Which of P, Q, G, T1 and T2 are needed: 10 electrons in 8 orbitals of chlorosilane with its Si–H5 bond stretched to 3.45 Å

Chlorosilane (ClH₃Si, SMILES Cl[SiH3]), with its Si–H5 bond stretched from 1.46 to 3.45 Å. Its heavy atoms lie in the xy plane. Bond lengths in Å: Cl–Si 2.01; Si–H3 1.46. We keep 10 electrons in 8 atom-centred combinations of RHF/cc-pVDZ orbitals, and freeze the other 24. They are 1 = sp(Cl→Si), 2 = sp(Si→Cl), 3 = sp(Si→H3), 4 = s(H3), 5 = sp(Si→H5), 6 = s(H5), 7 = p(Cl), 8 = p′(Cl).

H = Σ h_pq E_pq + ½ Σ (pq|rs)(E_pq E_rs − δ_qr E_ps), where E_pq = a_p†a_q + b_p†b_q, and a and b annihilate up and down electrons. Our bounds are for this finite model, defined by these rounded integrals, with h_pq = h_qp, (pq|rs) = (qp|rs) = (rs|pq) and all others zero. Repulsion integrals under 6 were replaced by their mean field. All energies are in millihartree.
h11 = −3995, h22 = −2983, h33 = −2744, h44 = −2545, h55 = −2590, h66 = −1729, h77 = −3505, h88 = −3502, h12 = −454, h13 = 10, h14 = −3, h15 = 25, h16 = 7, h18 = −5, h23 = −241, h24 = 2, h25 = −103, h26 = 2, h27 = −9, h28 = −18, h34 = −336, h35 = −27, h37 = −35, h38 = −63, h45 = 29, h46 = −3, h47 = 14, h48 = 21, h56 = 40, h57 = 103, h58 = 5, h67 = −7, h68 = 2, h78 = 3
(11|11) = 674, (11|22) = 368, (11|33) = 273, (11|44) = 211, (11|55) = 257, (11|66) = 130, (11|77) = 506, (11|88) = 504, (22|22) = 437, (22|33) = 383, (22|44) = 284, (22|55) = 347, (22|66) = 153, (22|77) = 289, (22|88) = 290, (33|33) = 488, (33|44) = 404, (33|55) = 355, (33|66) = 153, (33|77) = 226, (33|88) = 229, (44|44) = 783, (44|55) = 265, (44|66) = 130, (44|77) = 185, (44|88) = 188, (55|55) = 400, (55|66) = 196, (55|77) = 220, (55|88) = 216, (66|66) = 573, (66|77) = 123, (66|88) = 121, (77|77) = 527, (77|88) = 467, (88|88) = 523
(12|12) = 20, (17|17) = 53, (18|18) = 53, (23|23) = 46, (25|25) = 34, (27|27) = 6, (28|28) = 7, (34|34) = 15, (35|35) = 39, (78|78) = 29
(11|12) = 48, (11|13) = −13, (11|15) = −10, (11|23) = 31, (11|25) = 15, (11|35) = −11, (11|38) = 9, (11|56) = −9, (11|57) = −13, (22|12) = 40, (22|23) = 28, (22|25) = 16, (22|38) = 6, (22|56) = −13, (22|57) = −10, (33|12) = 7, (33|23) = 21, (33|24) = −6, (33|25) = −8, (33|28) = 9, (33|34) = 27, (33|35) = 15, (33|38) = −8, (33|45) = −7, (33|56) = −15, (44|18) = 6, (44|23) = 14, (44|24) = −18, (44|25) = −12, (44|28) = 10, (44|34) = 22, (44|38) = −9, (44|45) = −23, (44|48) = 6, (44|56) = −10, (55|12) = 9, (55|25) = 18, (55|35) = 23, (55|45) = 6, (66|35) = 10, (66|56) = −10, (66|67) = −7, (77|12) = 19, (77|13) = −12, (77|15) = −9, (77|23) = 24, (77|25) = 11, (77|35) = −11, (77|56) = −7, (77|57) = −6, (88|12) = 20, (88|13) = −12, (88|15) = −9, (88|23) = 24, (88|25) = 12, (88|35) = −9, (88|56) = −7, (88|57) = −6
(12|23) = 10, (12|35) = −6, (17|25) = −12, (17|27) = 7, (18|23) = 11, (18|28) = 7, (23|28) = 7, (23|35) = −6, (25|27) = −9

We want the energy E of the lowest singlet to within 0.5. In which order should the standard conditions be added, and which make others redundant? The variational 2-RDM (two-electron reduced density matrix) lower bound, or bootstrap, is a semidefinite program. Its unknowns are the one- and two-body moments (expectation values), and it minimizes ⟨H⟩ under conditions that the true state meets. The moments that it finds, the minimizer, need not be those of any state. They can be taken real, and averaged over spin rotations. They obey the sum rules ⟨N⟩ = 10, ⟨E_pq N⟩ = 10⟨E_pq⟩ and ⟨S²⟩ = 0, with ⟨b_p†a_q S₊⟩ = 0 since S₊ = Σ a_p†b_p annihilates a singlet. The usual conditions are ⟨O†O⟩ ≥ 0 for every O that removes two electrons (the P condition), adds two (Q) or moves one (G), and each splits into a singlet and a triplet block by the spin of O. We start with Q alone. We leave aside doublet T2, which is by far the largest block. At each step we try several further conditions, and keep the cheapest that meets the target, or else the cheapest that gains at least nine tenths as much as the best.

For orbital 1, say, α1 = a1†a1, β1 = b1†b1, α1′ = 1 − α1, n1 = E11, q1 = n1 − 1, S1 is its spin, and s1 projects on single occupation. A configuration lists the number of electrons in each orbital. The upper bound comes from a trial state, here the lowest singlet eigenvector, at −19034.333. Its main configurations, with their weights rounded down, are 20111122 22.8%, 11111122 21.4%, 20021122 9.5%, 11021122 9.2%, 20201122 6.5%, 11201122 5.9%. Numbers are computed in floating point unless they are called proved. Proved bounds are rounded outwards. Unproved energies and gains can be off by 1 in their last digit, as we round them so that they add up. Working uses the printed numbers, an expectation value given without working uses the unrounded moments, and a 0 may be a small number rounded.

Step 1. Q alone gives −19859.979, which leaves a gap of 825.646. We show a few of the moments, rounded, in units of 10⁻³. We mostly pick ones that differ a lot from the trial state's, or that a test below depends on.
moment | meaning | trial state | minimizer
q4 | excess electrons in s(H3) | 99 | −987
q1q4 | excess electrons in sp(Cl→Si) times excess electrons in s(H3) | 37 | 1486
q2q4 | excess electrons in sp(Si→Cl) times excess electrons in s(H3) | −40 | 3099
q3q4 | excess electrons in sp(Si→H3) times excess electrons in s(H3) | −392 | −1955
S2·S4 | spin correlation of sp(Si→Cl) and s(H3) | −5 | −911
E43 | an electron from sp(Si→H3) to s(H3) | 953 | 1389
E43n4 | an electron from sp(Si→H3) to s(H3), times electrons in s(H3) | 535 | 1382
Against the trial state, the minimizer changes the terms of H that move no electrons by −465.04. Among the others, it saves most on moving an electron from sp(Si→H3) to s(H3) (−205.24), then an electron from sp(Cl→Si) to sp(Si→Cl) (−188.04).

To find the numbered tests, we scan thousands of simple inequalities at the minimizer, and pick a few that it breaks, favouring short ones with a large estimated gain.

(1) This tests the amplitude for moving an electron from sp(Si→H3) to s(H3) with the P operators u = a3b4 and v = a4b4.
⟨u†u⟩ = ⟨α3β4⟩ = −480, which is already impossible
⟨v†v⟩ = ⟨α4β4⟩ = −985, which is already impossible
⟨u†v⟩ = ⟨a4†a3β4⟩ = 691
For O = u − v, ⟨O†O⟩ = −480 + (−985) − 2(691) = −2847, which is impossible. The trial state gives 23.7.

(2) An odd number of electrons in sp(Cl→Si) and sp(Si→H3) leaves a net spin. With Y = q1 − q3 − 2 q4 − 1 and T = S1 − S3, Y + 2Tz is odd, so its square is at least 1, and averaging over rotations gives 3Y² + 4T² ≥ 3.
⟨Y²⟩ = ⟨7 − 2 q1 + 2 q3 + 4 q4 − s1 − s3 − 4 s4 − 2 q1q3 − 4 q1q4 + 4 q3q4⟩ = 7000 − 2(−100) + 2(15) + 4(−987) − 1092 − 964 − 4(1982) − 2(795) − 4(1486) + 4(−1955) = −22056
⟨T²⟩ = ⟨¾ s1 + ¾ s3 − 2 S1·S3⟩ = ¾(1092) + ¾(964) − 2(−308) = 2158
⟨3Y² + 4T² − 3⟩ = 3(−22056) + 4(2158) − 3000 = −60536, which is impossible. The trial state gives 4291.

Erdahl's T1 condition is ⟨O†O + OO†⟩ ≥ 0 for any sum O of products of three annihilators. The three-body terms cancel. T2 is like T1, but for products of a creator followed by two annihilators. Doublet or quartet limits O to that spin.
A condition's cost is its number of Lagrange multipliers: one for an equation or inequality, and r(r + 1)/2 for each spin block with r rows, which makes 6304 for P, Q and G. Its least eigenvalue is that of its matrix at the current minimizer, in the moments' units, with a row for each distinct product of operators. Its gain is the rise in the bound when we add it and solve again.
condition | cost | least eigenvalue | gain
singlet P | 666 | −1989 | 762.301
triplet P | 406 | −498 | 364.297
singlet G | 2080 | −5973 | 815.633
triplet G | 2080 | −2987 | 783.537
doublet T1 | 14196 | −1993 | 820.127
quartet T1 | 1596 | −500 | 366.329
quartet T2 | 25200 | −2988 | 795.906
We keep singlet P, and the gap falls to 63.345.

Step 2.
moment | meaning | trial state | minimizer
q3q6 | excess electrons in sp(Si→H3) times excess electrons in s(H5) | 0 | 646
S2·S6 | spin correlation of sp(Si→Cl) and s(H5) | −9 | −163
E32 | an electron from sp(Si→Cl) to sp(Si→H3) | 82 | 72
E32q6 | an electron from sp(Si→Cl) to sp(Si→H3), times excess electrons in s(H5) | 4 | 751
E42q6 | an electron from sp(Si→Cl) to s(H3), times excess electrons in s(H5) | 0 | −493

(3) This tests the amplitude for moving an electron from sp(Si→Cl) to sp(Si→H3) with the T2 operators u = b3†a6b6 and v = b2†a6b6, writing (u,v) for ⟨u†v + vu†⟩.
(u,u) = ⟨β3′α6β6 + β3α6′β6′⟩ = ⟨β3 − β3α6 − β3β6 + α6β6⟩ = 457 − 374 − 441 + 78 = −280, which is already impossible
(v,v) = ⟨β2′α6β6 + β2α6′β6′⟩ = ⟨β2 − β2α6 − β2β6 + α6β6⟩ = 315 − 158 − 49 + 78 = 186
(u,v) = ⟨b3†b2 − b3†b2α6 − b3†b2β6⟩ = 36 − 153 − 258 = −375
For O = 2u + v, (O,O) = 4(−280) + 186 + 4(−375) = −2434, which is impossible. The trial state gives 208.

(4) This tests the amplitude for moving an electron from sp(Si→Cl) to s(H3) with the T1 operators u = a2a6b6 and v = a4a6b6.
(u,u) = ⟨α2α6β6 + α2′α6′β6′⟩ = ⟨1 − α2 − α6 − β6 + α2α6 + α2β6 + α6β6⟩ = 1000 − 315 − 535 − 535 + 49 + 158 + 78 = −100, which is already impossible
(v,v) = ⟨α4α6β6 + α4′α6′β6′⟩ = ⟨1 − α4 − α6 − β6 + α4α6 + α4β6 + α6β6⟩ = 1000 − 554 − 535 − 535 + 303 + 284 + 78 = 41
(u,v) = ⟨−a4†a2 + a4†a2α6 + a4†a2β6⟩ = −(−9) + (−166) + (−90) = −247
For O = u + v, (O,O) = −100 + 41 + 2(−247) = −553, which is impossible. The trial state gives 73.

condition | cost | least eigenvalue | gain
triplet P | 406 | −400 | 29.220
singlet G | 2080 | −1144 | 57.133
triplet G | 2080 | −232 | 37.202
doublet T1 | 14196 | −586 | 58.512
quartet T1 | 1596 | −426 | 37.308
quartet T2 | 25200 | −632 | 59.627
We keep singlet G, and the gap falls to 6.212.

Step 3. The unit is now 10⁻⁴.
moment | meaning | trial state | minimizer
S1·S6 | spin correlation of sp(Cl→Si) and s(H5) | 2 | 169
S2·S6 | spin correlation of sp(Si→Cl) and s(H5) | −93 | −299
S3·S4 | spin correlation of sp(Si→H3) and s(H3) | −4159 | −4322
S3·S5 | spin correlation of sp(Si→H3) and sp(Si→H5) | 129 | 322
E21² | a pair from sp(Cl→Si) to sp(Si→Cl) | 3413 | 3229

(5) This tests the amplitude for moving an electron from p′(Cl) to sp(Si→H3) with the T1 operators u = a3a4b5, v = a4b5a8 and w = b3a4a5.
(u,u) = ⟨α3α4β5 + α3′α4′β5′⟩ = ⟨1 − α3 − α4 − β5 + α3α4 + α3β5 + α4β5⟩ = 58
(v,v) = ⟨α4β5α8 + α4′β5′α8′⟩ = ⟨α8′ + α4β5 − α4α8′ − β5α8′⟩ = 2795
(w,w) = ⟨β3α4α5 + β3′α4′α5′⟩ = ⟨1 − β3 − α4 − α5 + β3α4 + β3α5 + α4α5⟩ = 2752
(u,v) = ⟨−a3†a8 + a3†a8α4 + a3†a8β5⟩ = 388
(u,w) = ⟨−a3†b5†b3a5⟩ = 215
(v,w) = ⟨−a5†b3†b5a8⟩ = −5
For O = 14u − 2v − w, (O,O) = 196(58) + 4(2795) + 2752 − 56(388) − 28(215) + 4(−5) = −2468, which is impossible. The trial state gives 8310.

(6) This tests the amplitude for moving an electron from sp(Si→H3) to s(H3) with the T2 operators u = b3†a3a4, v = b4†a3a4 and w = b5†a4a5.
(u,u) = ⟨α3β3′α4 + α3′β3α4′⟩ = ⟨β3 − α3β3 + α3α4 − β3α4⟩ = 53
(v,v) = ⟨α3α4β4′ + α3′α4′β4⟩ = ⟨β4 + α3α4 − α3β4 − α4β4⟩ = 122
(w,w) = ⟨α4α5β5′ + α4′α5′β5⟩ = ⟨β5 + α4α5 − α4β5 − α5β5⟩ = 4061
(u,v) = ⟨b4†b3 − b4†b3α3 − b4†b3α4⟩ = −95
(u,w) = ⟨a3†b5†b3a5⟩ = −215
(v,w) = ⟨a5†b4†b5a3⟩ = −14
For O = 18u + 12v + w, (O,O) = 324(53) + 144(122) + 4061 + 432(−95) + 36(−215) + 24(−14) = −10315, which is impossible. The trial state gives 14557.

condition | cost | least eigenvalue | gain
triplet P | 406 | −29 | 0.830
triplet G | 2080 | −135 | 3.222
doublet T1 | 14196 | −121 | 4.754
quartet T1 | 1596 | −31 | 1.213
quartet T2 | 25200 | −151 | 5.131
We keep doublet T1, and the gap falls to 1.458.

Step 4.
moment | meaning | trial state | minimizer
S1·S4 | spin correlation of sp(Cl→Si) and s(H3) | 11 | 61
S1·S6 | spin correlation of sp(Cl→Si) and s(H5) | 2 | 61
S4·S5 | spin correlation of s(H3) and sp(Si→H5) | −126 | −198
E57 | an electron from p(Cl) to sp(Si→H5) | −2555 | −2570
E18² | a pair from p′(Cl) to sp(Cl→Si) | −57 | −99
Against the trial state, the minimizer changes the terms of H that move no electrons by −1.45. Among the others, it saves most on moving a pair from p′(Cl) to sp(Cl→Si) (−0.22), then an electron from p(Cl) to sp(Si→H5) (−0.17), then a pair from p(Cl) to sp(Cl→Si) (−0.15).

condition | cost | least eigenvalue | gain
triplet P | 406 | 6.1 | 0.000
triplet G | 2080 | −15 | 0.440
quartet T1 | 1596 | −3.6 | 0.030
quartet T2 | 25200 | −15 | 0.755
The last addition has cut the gain of triplet P from 0.830 to 0.000. We keep quartet T2, and the gap falls to 0.703.

In one more step we solve with 3 conditions, but the one that we would keep narrows the gap by only 1%. We stop without it.

The bound falls short of the target.

T2′ extends T2 by letting each of its two squares add its own single annihilators, on any of the same orbitals, to O.
We are left with singlet Q, triplet Q, singlet P, singlet G, doublet T1 and quartet T2, which cost 43214 and leave 0.703. For comparison, P, Q and G leave 2.989, and all nine blocks leave 0.696. Adding all of T2′ to those, at a cost of 164856, would leave 0.050.

For the conditions that we kept, the Lagrange multipliers write H as a constant plus terms with nonnegative expectation values (a sum-of-squares certificate, too long to print). Rounding them and the trial state, checking in exact arithmetic and rounding the result outwards proves −19035.037 ≤ E ≤ −19034.333.
Evaluating the certificate in the trial state shows where the remaining gap is, rounded so as to add up: 0.046 in singlet Q, 0.043 in triplet Q, 0.006 in singlet P, 0.113 in singlet G, 0.243 in doublet T1 and 0.252 in quartet T2.